Rabi model with a Kerr term: lowest level of a sector

A doublet (σz = ±1, σ₊ = σ₋† = |↑⟩⟨↓|) couples to an untruncated oscillator a. In units of a's quantum,
H = a†a + 2.5σz + 0.1a†²a² + 0.4(a + a†)(σ₊ + σ₋).
Enclose the lowest energy E among the states that H connects to |0,↓⟩ (no quanta).

Bounds are rounded outwards (lower ones down, upper ones up). Gaps, misses and percentage errors come from the printed numbers.

aσ₊ annihilates |0,↓⟩, and a†σ₊ and a†σ₋ alternately generate |0,↓⟩, |1,↑⟩, |2,↓⟩, |3,↑⟩, |4,↓⟩, …. In this chain d(n) = ⟨n|H|n⟩ and β(n) = ⟨n−1|H|n⟩², counting sites from 0.
|2j,↓⟩: d(2j) = 2j − 2.5 + 0.1(2j)(2j−1) = 0.4j² + 1.8j − 2.5, β(2j) = 0.16(2j).
|2j+1,↑⟩: d(2j+1) = (2j+1) + 2.5 + 0.1(2j+1)(2j) = 0.4j² + 2.2j + 3.5, β(2j+1) = 0.16(2j+1).
Thus d = −2.5, 3.5, −0.3, 6.1, 2.7, 9.5, 6.5, 13.7, … and β = 0, 0.16, 0.32, 0.48, 0.64, 0.8, 0.96, 1.12, ….

For any weight q > 0, a link can lower the energy by at most qψ(n)² + (β/q)ψ(n−1)², by a completed square. So H ≥ diag R, with R(n) = d(n) − q(n) − β(n+1)/q(n+1) and q(0) = 0. The weights q(2j) = 2j and q(2j+1) = 2(2j+1) give
R(2j) = 0.4j² + 1.8j − 2.5 − 2j − 0.08 = 0.4j² − 0.2j − 2.58,
R(2j+1) = 0.4j² + 2.2j + 3.5 − 2(2j+1) − 0.16 = 0.4j² − 1.8j + 1.34.
So R = −2.58, 1.34, −2.38, −0.06, −1.38, … and E ≥ R(0) = −2.58.

Now keep sites 0 to 3 exact. Beyond site 3, R(n) ≥ R(4) = −1.38 ≥ x = −2.5274, so there the pivots of H − x, eliminated inwards by p(n) = d(n) − x − β(n+1)/p(n+1), are at least q(n). From q(4) = 4, rounding down:
p(3): 8.6274 − 0.64/4 → 8.4674
p(2): 2.2274 − 0.48/8.4674 → 2.1707
p(1): 6.0274 − 0.32/2.1707 → 5.8799
p(0): 0.0274 − 0.16/5.8799 → 0.0001
All are positive, so E ≥ −2.5274. The state ψ = (100, −7, 2) has Σψ² = 10053 and Σdψ² = −25000 + 171.5 − 1.2 = −24829.7, and the links subtract 2(700√0.16 + 14√0.32) ≥ 575.8, so ⟨H⟩ ≤ (−24829.7 − 575.8)/10053 ≤ −2.5271.

The coupling lowers the level by S = d(0) − E ≈ 0.0272. Each row is a separate certificate, whose pivots keep more digits than the worked ones.
last site kept | lower (pivots) | upper (chain cut there) | gap/S | time
1 | −2.52727 | −2.52654 | 0.027 | 3 ms
2 | −2.527220 | −2.527194 | 9.6e-4 | 3 ms
3 | −2.52721190 | −2.52721156 | 1.3e-5 | 4 ms
4 | −2.5272118191 | −2.5272118150 | 1.5e-7 | 3 ms

The bound −2.58 misses by 194% of S, of which 34% is ⟨R⟩ − R(0) and 66% the dropped squares. Uncertified, ⟨a†a⟩ ≈ 0.00524 and ⟨σz⟩ ≈ −0.991.

Second-order perturbation theory about site 0 gives −2.5 − 0.16/6 ≈ −2.5266667, which is too high by 2.0% of S. Fourth order adds (0.16/6²)(0.16/6 − 0.32/2.2) ≈ −0.0005279, and the sum, −2.5271946, is too high by 0.063% of S. Without the odd links (rotating-wave approximation) the lowest level is the unpaired |0,↓⟩, at −2.5, which is too high by 100% of S.

With the couplings scaled by λ, new round weights, and the miss and S taken from each row's upper bound:
λ | bound from the least R | E | its miss/S
0.25 | −2.50500 | [−2.50167, −2.50166] | 201%
0.5 | −2.52000 | [−2.50670, −2.50669] | 199%
1.5 | −2.6800 | [−2.5629, −2.5628] | 187%
2 | −2.820 | [−2.617, −2.616] | 176%
3 | −3.220 | [−2.800, −2.799] | 141%